Anticommuting sets for a compass model in a field on a bow tie

Each site has a spin ½ with Pauli matrices X, Y, Z, and a string is a product of these. Enclose the lowest eigenvalue E₀ of
  (a) H = −3X₁X₂ − Y₁Y₃ − Z₂Z₃ − X₃X₄ − X₃X₅ − 3Z₄Z₅ − X₁ − X₂ − X₃ − X₄ − X₅
  (b) H = −X₁X₂ − Y₁Y₃ − Z₂Z₃ − X₃X₄ − Z₃Z₅ − Y₄Y₅ − 2X₁ − 2X₂ − X₃ − 2X₄ − 2X₅

Bounds are rounded outwards (lower ones down, upper ones up). Percentages come from the rounded numbers as printed.

(a) Giving each term its own lowest eigenvalue, E₀ ≥ −15. These terms anticommute:
  X₁X₂ with Y₁Y₃, Z₂Z₃
  Y₁Y₃ with Z₂Z₃, X₃X₄, X₃X₅, X₁, X₃
  Z₂Z₃ with X₃X₄, X₃X₅, X₂, X₃
  X₃X₄ with Z₄Z₅
  X₃X₅ with Z₄Z₅
  Z₄Z₅ with X₄, X₅
A sum Σ aP of mutually anticommuting strings squares to Σ a², so it is at least −√(Σ a²). Splitting the terms into such groups,
  −3X₁X₂ − Z₂Z₃ − Y₁Y₃ ≥ −√(9 + 1 + 1) = −√11
  −X₃X₅ − 3Z₄Z₅ ≥ −√(1 + 9) = −√10
  −X₁ − X₂ − X₃ − X₄ − X₃X₄ − X₅ ≥ −6 (term by term)
and E₀ ≥ −6 − √10 − √11 ≥ −12.4790.

Putting a = ⟨P⟩ gives Σ⟨P⟩² ≤ 1 on any such set. These inequalities can be added with weights, even where the sets overlap. The weighted sets
  3 × {Z₂Z₃, X₂}
  10 × {X₁X₂, Y₁Y₃, Z₂Z₃}
  3 × {Y₁Y₃, X₁}
  3 × {Y₁Y₃, Z₂Z₃, X₃}
  4 × {X₃X₄, Z₄Z₅}
  4 × {X₃X₅, Z₄Z₅}
  4 × {Z₄Z₅, X₄}
  4 × {Z₄Z₅, X₅}
add up to 10⟨X₁X₂⟩² + 16⟨Y₁Y₃⟩² + 16⟨Z₂Z₃⟩² + 4⟨X₃X₄⟩² + 4⟨X₃X₅⟩² + 16⟨Z₄Z₅⟩² + 3⟨X₁⟩² + 3⟨X₂⟩² + 3⟨X₃⟩² + 4⟨X₄⟩² + 4⟨X₅⟩² ≤ 35. By Cauchy–Schwarz, with each squared coupling divided by its coefficient in that sum,
  ⟨H⟩² ≤ 35·(9/10 + 1/16 + 1/16 + 1/4 + 1/4 + 9/16 + 1/3 + 1/3 + 1/3 + 1/4 + 1/4) = 2009/16,
so E₀ ≥ −7√41/4 ≥ −11.2055.

For an upper bound, take these blocks side by side (unnormalized, with Z = 1 on ↑):
  |↑↑⟩ + |↑↓⟩ + |↓↑⟩ + |↓↓⟩ on sites 1 and 2, with ⟨X₁⟩ = ⟨X₂⟩ = ⟨X₁X₂⟩ = 1, ⟨Y₁⟩ = ⟨Z₂⟩ = 0
  |↑⟩ + |↓⟩ on site 3, with ⟨X₃⟩ = 1, ⟨Y₃⟩ = ⟨Z₃⟩ = 0
  2|↑↑⟩ + |↑↓⟩ + |↓↑⟩ + 2|↓↓⟩ on sites 4 and 5, with ⟨X₄⟩ = ⟨X₅⟩ = 4/5, ⟨Z₄Z₅⟩ = 3/5
A term's mean is the product of its parts' means in the blocks. This gives ⟨H⟩ = −3 − 4/5 − 4/5 − 3·(3/5) − 1 − 1 − 1 − 4/5 − 4/5 = −11.

Hence −11.2055 ≤ E₀ ≤ −11, a gap of 1.9% of the trial energy's depth below the spectrum's mean (at 0). Numerically (uncertified) E₀ ≈ −11.1537, so the upper bound has 75% of the slack. In the numerical ground state the sets have Σ⟨P⟩² ≈ 1.00, 1.00, 1.00, 1.00, 0.98, 0.98, 1.00, 1.00. Equality in the bound would need, among other things, ⟨X₃⟩ ≈ 1.04, ⟨X₁⟩ ≈ 1.04 and ⟨X₂⟩ ≈ 1.04, where that state has 0.98, 0.99 and 0.99.

(b) Term by term, E₀ ≥ −15. These terms anticommute:
  X₁X₂ with Y₁Y₃, Z₂Z₃
  Y₁Y₃ with Z₂Z₃, X₃X₄, Z₃Z₅, X₁, X₃
  Z₂Z₃ with X₃X₄, X₂, X₃
  X₃X₄ with Z₃Z₅, Y₄Y₅
  Z₃Z₅ with Y₄Y₅, X₃, X₅
  Y₄Y₅ with X₄, X₅
Grouping the terms,
  −2X₁ − Y₁Y₃ ≥ −√(4 + 1) = −√5
  −2X₂ − Z₂Z₃ ≥ −√(4 + 1) = −√5
  −2X₅ − Z₃Z₅ − Y₄Y₅ ≥ −√(4 + 1 + 1) = −√6
  −X₁X₂ − X₃ − 2X₄ − X₃X₄ ≥ −5 (term by term)
and E₀ ≥ −5 − 2√5 − √6 ≥ −11.9217.

The weighted sets
  2 × {Z₂Z₃, X₂}
  1 × {X₁X₂, Y₁Y₃, Z₂Z₃}
  2 × {Y₁Y₃, X₁}
  1 × {Y₁Y₃, Z₂Z₃, X₃}
  1 × {Y₁Y₃, X₃X₄, Z₃Z₅}
  2 × {Z₃Z₅, Y₄Y₅, X₅}
  2 × {Y₄Y₅, X₄}
add up to ⟨X₁X₂⟩² + 5⟨Y₁Y₃⟩² + 4⟨Z₂Z₃⟩² + ⟨X₃X₄⟩² + 3⟨Z₃Z₅⟩² + 4⟨Y₄Y₅⟩² + 2⟨X₁⟩² + 2⟨X₂⟩² + ⟨X₃⟩² + 2⟨X₄⟩² + 2⟨X₅⟩² ≤ 11. By Cauchy–Schwarz,
  ⟨H⟩² ≤ 11·(1 + 1/5 + 1/4 + 1 + 1/3 + 1/4 + 4/2 + 4/2 + 1 + 4/2 + 4/2) = 3971/30,
so E₀ ≥ −11.5051.

For an upper bound, start from the state with X₁ = X₂ = X₃ = X₄ = X₅ = 1. With c = cos θ and s = sin θ, U = exp(iθG/2) has U†PU = cP + i·sPG if P anticommutes with G. Apply U in turn for
  G = Z₃Y₅, c₁ = 24/25, s₁ = 7/25
  G = Y₂Z₃, c₂ = 40/41, s₂ = 9/41
  G = Z₄Y₅, c₃ = 40/41, s₃ = −9/41
  G = Z₁Y₃, c₄ = 40/41, s₄ = −9/41
Only products of the fixed strings have nonzero means in the starting state, so ⟨X₁X₂⟩ = c₂c₄ = 1600/1681, ⟨Y₁Y₃⟩ = −s₄ = 9/41, ⟨Z₂Z₃⟩ = s₂c₄ = 360/1681, ⟨X₃X₄⟩ = c₁c₂c₃c₄ = 61440/68921, ⟨Z₃Z₅⟩ = s₁c₃c₄ = 448/1681, ⟨Y₄Y₅⟩ = −s₃ = 9/41, ⟨X₁⟩ = c₄ = 40/41, ⟨X₂⟩ = c₂ = 40/41, ⟨X₃⟩ = c₁c₂c₄ = 1536/1681, ⟨X₄⟩ = c₃ = 40/41, ⟨X₅⟩ = c₁c₃ = 192/205. This gives ⟨H⟩ = −1600/1681 − 9/41 − 360/1681 − 61440/68921 − 448/1681 − 9/41 − 2·(40/41) − 2·(40/41) − 1536/1681 − 2·(40/41) − 2·(192/205) ≤ −11.4035.

Hence −11.5051 ≤ E₀ ≤ −11.4035, a gap of 0.89% of the trial energy's depth below the spectrum's mean (at 0). Numerically E₀ ≈ −11.4162, so the lower bound has 88% of the slack. In the ground state the sets have Σ⟨P⟩² ≈ 1.00, 1.00, 1.00, 0.95, 0.93, 1.00, 1.00. Equality in the bound would need, among other things, ⟨Z₃Z₅⟩ ≈ 0.32, ⟨Y₄Y₅⟩ ≈ 0.24 and ⟨Z₂Z₃⟩ ≈ 0.24, where that state has 0.24, 0.19 and 0.20.